Bounds from closed walks for the Hubbard model on the chain of linked squares at n = 1

Spin-½ electrons move on an infinite one-dimensional lattice with sites A, B, C and D in each cell. Each cell's bonds, with the far end's cell offset in brackets, are of two types:
  α (in squares): A–B, A–C, B–D, C–D
  β (links): D–A(1)
Coordination numbers are 3 for A and D, and 2 for B and C.

  H = −Σ_bonds t T_ij + Σ_sites U d_i,

with T_ij = Σ_σ (c†_iσ c_jσ + h.c.), n_i = n_i↑ + n_i↓ and d_i = n_i↑ n_i↓. Here t = 1 and U = 1. There is n = 1 electron per site, and e is the ground-state energy per site. What do closed walks prove about e and ⟨d⟩?

Bounds are rounded outwards (lower ones down, upper ones up). Gaps come from the printed bounds, as does the percentage after “at least”, which is rounded down.

The Langer–Mattis bound. The lattice is bipartite, so averaging over particle–hole conjugation makes every ⟨n_iσ⟩ = ½. Then b_iσ = (2n_i,−σ − 1)c_iσ has {b, b†} = 1 and ⟨{c, b†}⟩ = 0, so c and b obey Pauli's principle as two orbitals would. Since d = (c†b + b†c)/4 + n_σ/2, H is quadratic in them apart from U/4 per site, and a level ε of the hopping matrix gives the block [[ε, 0.125], [0.125, 0]] for each spin. Filling the negative levels gives
  e ≥ 0.25 − avg √(ε² + 0.0625),
where avg is the mean over that matrix's spectrum. The Fermi sea in a staggered magnetic field ±Δ has ⟨d_i⟩ = ¼ − m_i², m_i being its staggered shift of ⟨n_i↑⟩. With |U|m² ≥ 2Δm − Δ²/|U|,
  e ≤ 0.25 + Δ² − avg √(ε² + Δ²).

At wave number k the levels solve ε⁴ − 5ε² + (4 cos k)ε = 0. Let w count the walks of j steps to each site. Then Σw², averaged over the start, is M_2j = avg ε^2j.
  From A (and likewise D), by j:
    1: 1 on D(−1), B, C. Σw² = 3.
    2: 3 on A; 2 on D; 1 on B(−1), C(−1). Σw² = 15.
    3: 5 on D(−1), B, C; 2 on A(−1), A(1). Σw² = 83.
    4: 15 on A; 12 on D; 7 on B(−1), C(−1); 2 on D(−2), B(1), C(1). Σw² = 479.
    5: 29 on D(−1); 27 on B, C; 16 on A(−1), A(1); 4 on D(1); 2 on B(−2), C(−2). Σw² = 2835.
    6: 83 on A; 70 on D; 45 on B(−1), C(−1); 20 on D(−2), B(1), C(1); 4 on A(−2), A(2). Σw² = 17071.
  From B (and likewise C), by j:
    1: 1 on A, D. Σw² = 2.
    2: 2 on B, C; 1 on D(−1), A(1). Σw² = 10.
    3: 5 on A, D; 1 on B(−1), C(−1), B(1), C(1). Σw² = 54.
    4: 10 on B, C; 7 on D(−1), A(1); 2 on A(−1), D(1). Σw² = 306.
    5: 27 on A, D; 9 on B(−1), C(−1), B(1), C(1); 2 on D(−2), A(2). Σw² = 1790.
    6: 54 on B, C; 45 on D(−1), A(1); 20 on A(−1), D(1); 2 on B(−2), C(−2), B(2), C(2). Σw² = 10698.
So M_2 = (2 × 3 + 2 × 2)/4 = 2.5, M_4 = (2 × 15 + 2 × 10)/4 = 12.5, M_6 = (2 × 83 + 2 × 54)/4 = 68.5, M_8 = (2 × 479 + 2 × 306)/4 = 392.5, M_10 = 2312.5 and M_12 = 13884.5.

In x = ε², the square root has negative even derivatives and positive odd ones. So Gauss's quadrature overestimates its mean, and Radau's, with an extra node at x = 0, underestimates it.
  One Gauss node, at M_2: e ≥ 0.25 − √(2.5 + 0.0625) ≥ −1.3508.
  One Radau node, at M_4/M_2 = 5 with weight M_2²/M_4 = 0.5, and Δ = 0.28: 0.25 + 0.0784 − (0.5) × 0.28 − (0.5)√(5 + 0.0784) gives e ≤ −0.9383.
More nodes are zeros of the orthogonal polynomials P_(j+1) = εP_j − a_j P_(j−1), with a_j = 2.5, 2.5, 0.96, 178/75, 355/267, 10140/6319. Each sum is of weight × square root, and its bound is certified from unrounded values.
  Gauss, to M_6: 25x² − 149x + 60 = 0 at 0.43434 and 5.52566; 0.59428 × 0.70487 + 0.40572 × 2.36393 ≈ 1.37798, so e ≥ −1.1280.
  Radau, to M_8, Δ = 0.24: 15x² − 125x + 214 = 0 at 2.40756 and 5.92577; 0.41589 × 0.24000 + 0.27324 × 1.57008 + 0.31087 × 2.44609 ≈ 1.28924, so e ≤ −0.9816.
  Gauss, to M_10: 89x³ − 860x² + 1975x − 284 = 0 at 0.15395, 3.38407 and 6.12490; 0.49021 × 0.46524 + 0.25462 × 1.85649 + 0.25517 × 2.48745 ≈ 1.33549, so e ≥ −1.0855.
  Radau, to M_12, Δ = 0.22: 71x³ − 800x² + 2525x − 1852 = 0 at 1.05052, 3.98290 and 6.23419; 0.36501 × 0.22000 + 0.17921 × 1.04829 + 0.23527 × 2.00781 + 0.22051 × 2.50651 ≈ 1.29325, so e ≤ −0.9948.
Walks of 16 steps give −1.0749 ≤ e ≤ −0.9997, and of 24 steps give −1.0655 ≤ e ≤ −1.0018, and of 32 steps give −1.0642 ≤ e ≤ −1.0025, in <0.1 s. By Radau's rule the lower formula is at most −1.0634.

Anderson's bound instead spreads one cell of H − μN over equivalent terms of an operator h on the sites D0 A1 B1 C1 D1 A2, numbered from 1, and takes its lowest level over all particle numbers. Sites are named by position, so B1 is site B of cell 1. The best weights, at μ = 0.5, round to
  h = −4(T_23 + T_24 + T_35 + T_45)/4 − (T_12 + T_56)/2 − 0.12(d_1 + d_6)/2 + 2.12(d_2 + d_5)/2 + 2(d_3 + d_4)/2 + 0.06(n_1 + n_6)/2 − 1.06(n_2 + n_5)/2 − (n_3 + n_4)/2.
With 0, 1, 2, … electrons the lowest levels are about 0.00, −2.56, −4.92, −5.56, −6.05, −6.315, −6.316, −6.315, −6.05, −5.56, −4.92, −2.56, 0.00. The proved minimum gives e ≥ [−6.3156 + 0.5 × 4]/4 = −1.0789.
Below, U varies, and the best bounds' gap is relative to |upper bound|.
U | Langer–Mattis | cluster | upper bound | gap
0.25 | −1.1886 | −1.2275 | −1.1656 | 2.0%
0.5 | −1.1425 | −1.1761 | −1.1099 | 2.9%
1 | −1.0642 | −1.0789 | −1.0025 | 6.2%
2 | −0.9346 | −0.9064 | −0.8104 | 12%
4 | −0.7402 | −0.6459 | −0.5402 | 20%
The cluster is better at U = 2 and 4. At large U the two formulas tend to −5/|U| and −2.5/|U|.

At U = 1, a matrix-product state of bond dimension 100 improves the upper bound to −1.0228, so at least 32% of the gap between the two 32-step bounds lies on the upper side. Thus −1.0642 ≤ e ≤ −1.0228. The lower bound comes from walks of 32 steps, by a separate certificate that is not shown. Since e is concave in U with slope ⟨d⟩, the chord to U = 4 gives ⟨d⟩ ≥ (−0.6459 + 1.0228)/3 ≥ 0.125, and that to U = 0.25 gives ⟨d⟩ ≤ (−1.0228 + 1.1886)/0.75 ≤ 0.222. Uncertified, the 32-step lower bound's slope is 0.145, and the best trial state has 0.187.